Onsager's bound with moving nuclei: two of charge 4 and mass 1, with seven of charge −1

In the 3D continuum and in atomic units, two particles of mass 1 and charge 4 and seven of mass 1 and charge −1 interact by Coulomb forces alone. No exchange symmetry is imposed. Bound E, the bottom of the spectrum at zero total momentum.

Final and intermediate bounds are rounded outwards (lower ones down, upper ones up), with their coefficients rounded in the safe direction. Gaps come from the printed bounds.

1. Equal shares. Drop the repulsions, and let each particle split its kinetic energy equally among its attractive pairs. Each of the 14 pairs is a hydrogen atom, ak² − 4/r ≥ −16/(4a), where k is conjugate to r and a = 1/14 + 1/4 = 9/28. So E ≥ −224/(4·(9/28)) = −1568/9 ≥ −174.23.

2. Tuned shares. Write the momenta as Q/2 + uᵢ for the positive particles and −Q/7 + vⱼ for the negative ones, where Σ uᵢ = Σ vⱼ = 0. Let S = Σ uᵢ² and S′ = Σ vⱼ². The commutators of rᵢⱼ with uᵢ, −vⱼ and Q are 1/2, 6/7 and 1 times the canonical one. The kinetic energy is S/2 + S′/2 + 9Q²/28. Since (1/2)·0.374 + (6/7)·0.701 + 297/1400 = 1, k = 0.374uᵢ − 0.701vⱼ + (297/1400)Q is conjugate to rᵢⱼ, and Σ k² ≤ 0.97914S + 0.98281S′ + 0.63007Q². With a = 0.508, aΣ k² is at most the kinetic energy, term by term, so E ≥ −224/(4·0.508) = −14000/127 ≥ −110.24.

3. Onsager's argument. Split 1/r = w + s with s = δ/(e^(δr) − 1). At wavenumber cδ, w's Fourier transform is proportional to 1/c² − Σ 2n/(n² + c²)², which is positive (Mathieu). So Σ qᵢqⱼw ≥ 0 with i = j included, and w(0) = δ/2. The w terms of all pairs are at least −(2·16 + 7)δ/4. Of the s terms keep only the attractions, with the last step's a and Hulthén's ak² − 4s ≥ −(4 − aδ)²/(4a):
E ≥ −14(4 − 0.508δ)²/(4·0.508) − 39δ/4 ≥ −110.24 + 73δ/4 − 1.778δ². At δ = 5.1, E ≥ −63.42.

4. A trial state. Form two separate atoms. In a product of e^(−ζr) about a nucleus, the recoil's cross terms vanish, and the reduced mass is 1/2. Each pair repels by 5ζ/8.
With three particles attached, the energy 3ζ² − 12ζ + 15ζ/8 is −2187/256 at ζ = 27/16.
With four particles attached, the energy 4ζ² − 16ζ + 15ζ/4 is −2401/256 at ζ = 49/32.
So E ≤ −2187/256 − 2401/256 = −1147/64 ≤ −17.92.

Result: −63.42 ≤ E ≤ −17.92. Relative to the trial state's total binding, 17.92, the gaps are 872% (equal shares), 515% (tuned shares) and 254% (Onsager).

Second case. Two particles of mass 2 and charge 4 and seven of mass 1 and charge −1 interact by Coulomb forces alone.

1. Equal shares. Each of the 14 pairs is a hydrogen atom, ak² − 4/r ≥ −16/(4a), where k is conjugate to r and a = 1/28 + 1/4 = 2/7. So E ≥ −224/(4·(2/7)) = −196.

2. Tuned shares. The kinetic energy is S/4 + S′/2 + 11Q²/56. Since (1/2)·0.295 + (6/7)·0.779 + 2587/14000 = 1, k = 0.295uᵢ − 0.779vⱼ + (2587/14000)Q is conjugate to rᵢⱼ, and Σ k² ≤ 0.60918S + 1.2137S′ + 0.47805Q². With a = 0.410, aΣ k² is at most the kinetic energy, term by term, so E ≥ −224/(4·0.410) = −5600/41 ≥ −136.59.

3. Onsager's argument. The w terms of all pairs are at least −(2·16 + 7)δ/4.
E ≥ −14(4 − 0.410δ)²/(4·0.410) − 39δ/4 ≥ −136.59 + 73δ/4 − 1.435δ². At δ = 6.4, E ≥ −78.57.

4. A trial state. Form two separate atoms. In a product of e^(−ζr) about a nucleus, the recoil's cross terms vanish, and the reduced mass is 2/3. Each pair repels by 5ζ/8.
With three particles attached, the energy 9ζ²/4 − 12ζ + 15ζ/8 is −729/64 at ζ = 9/4.
With four particles attached, the energy 3ζ² − 16ζ + 15ζ/4 is −2401/192 at ζ = 49/24.
So E ≤ −729/64 − 2401/192 = −1147/48 ≤ −23.89.

Result: −78.57 ≤ E ≤ −23.89. Relative to the trial state's total binding, 23.89, the gaps are 720% (equal shares), 472% (tuned shares) and 229% (Onsager).